Sharing out the kinetic energy in H₆⁵⁺ as a piece of the body-centred cubic lattice

Nuclei 1–6, each of charge 1, are fixed at (0,1,0), (1,0,1), (2,1,0), (2,3,2), (3,2,1) and (3,2,3), in units of 1.5/√3. An electron in ℝ³, at distances r₁, …, r₆ from them, has H = −½Δ − 1/r₁ − … − 1/r₆ in atomic units. How well do fragments of fewer than 6 nuclei bound its ground energy E from below?

Bounds are rounded outwards (lower ones down, upper ones up). Gaps, and the percentages of them closed, come from the printed bounds.

The point group C₂ makes the sites within {1,6}, {2,4} and {3,5} equivalent. The distances are
site | to 1 | to 2 | to 3 | to 4 | to 5 | to 6
1 | 0 | 1.5 | 1.73 | 3 | 2.87 | 3.77
2 | 1.5 | 0 | 1.5 | 2.87 | 2.45 | 3
3 | 1.73 | 1.5 | 0 | 2.45 | 1.5 | 2.87

If H is an average of Hamiltonians with charges on fewer sites, E is at least the average of their ground energies, since H's ground state is a trial state for each of these fragments. If each fragment's weight is shared among its images under C₂, it's enough to match the total charges 2 on {1,6}, 2 on {2,4} and 2 on {3,5}. Single atoms do best with charge 6 each and the weights 1/3, 1/3 and 1/3, which gives E ≥ −18. For more sites, a search with linear programs picks weights, and charges in steps of 0.5. Beyond pairs it skips some sets of sites, favouring the most spread out. Pairs are certified in spheroidal coordinates, larger fragments by Birman–Schwinger.

With nearest-neighbour pairs:
−½Δ − 3/r₁ − 3/r₂ (sites 1.5 apart) ≥ −6.806, weight 2/3
−½Δ − 3/r₃ − 3/r₅ (sites 1.5 apart) ≥ −6.806, weight 1/3
The charges add up: (2/3)(3) = 2 on {1,6}; (2/3)(3) = 2 on {2,4}; (1/3)(6) = 2 on {3,5}. So E ≥ −(2/3)(6.806) − (1/3)(6.806) ≥ −6.806.

With all pairs:
−½Δ − 3/r₁ − 3/r₅ (sites 2.87 apart) ≥ −5.559, weight 2/3
−½Δ − 3/r₂ − 3/r₄ (sites 2.87 apart) ≥ −5.559, weight 1/3
The charges add up: (2/3)(3) = 2 on {1,6}; (1/3)(6) = 2 on {2,4}; (2/3)(3) = 2 on {3,5}. So E ≥ −(2/3)(5.559) − (1/3)(5.559) ≥ −5.559.

With triples:
−½Δ − 2/r₁ − 2/r₃ − 2/r₄ (sites 1.73, 3, 2.45 apart) ≥ −4.191, weight 1
Its images average to H, so E ≥ −4.191.

With quadruples:
−½Δ − 1.5/r₁ − 1.5/r₂ − 1.5/r₄ − 1.5/r₅ (sites 1.5, 3, 2.87, 2.87, 2.45, 1.5 apart) ≥ −3.595, weight 2/3
−½Δ − 1.5/r₁ − 1.5/r₃ − 1.5/r₅ − 1.5/r₆ (sites 1.73, 2.87, 3.77, 1.5, 2.87, 1.73 apart) ≥ −3.768, weight 1/3
The charges add up: (2/3)(1.5) + (1/3)(3) = 2 on {1,6}; (2/3)(3) = 2 on {2,4}; (2/3)(1.5) + (1/3)(3) = 2 on {3,5}. So E ≥ −(2/3)(3.595) − (1/3)(3.768) ≥ −3.653.

All 6 nuclei together, with 10 Sturmian shells each, give −3.3968 ≤ E ≤ −3.3886 in 2.2 s. Gaps are measured from −3.3886.
fragments | site sets tried | lower | gap/(−E) | previous gap closed | added time
atoms | 3 | −18 | 431% | – | –
nearest-neighbour pairs | 3 | −6.806 | 101% | 77% | 0.1 s
all pairs | 9 | −5.559 | 64% | 36% | 0.4 s
triples | 8 | −4.191 | 24% | 63% | 11 s
quadruples | 7 | −3.653 | 7.8% | 67% | 20 s

By weight, the chosen pairs are 2.87 apart, against 2.28 over all 15 pairs. Searching again without one pair and its equivalents takes −5.559 to −5.609 for {1,5} and −5.609 for {2,4}. The pair bound lets each fragment choose its own state, with these uncertified moments:
state | ⟨−½Δ⟩ | ⟨1/r⟩ at 1,6 | ⟨1/r⟩ at 2,4 | ⟨1/r⟩ at 3,5
{1,5}, charges 3, 3 | 4.42 | 1.66 | – | 1.66
{2,4}, charges 3, 3 | 4.42 | – | 1.66 | –
all 6 | 0.78 | 0.536 | 0.660 | 0.891
On average they pay 4.42 of kinetic energy for 9.98 of attraction, where the real state pays 0.78 for 4.2.

The nuclei repel by at least 7.280, so the −6.806 from nearest-neighbour pairs, unlike the atoms' bound, puts this geometry above −0.5, the energy of hydrogen and 5 distant bare nuclei.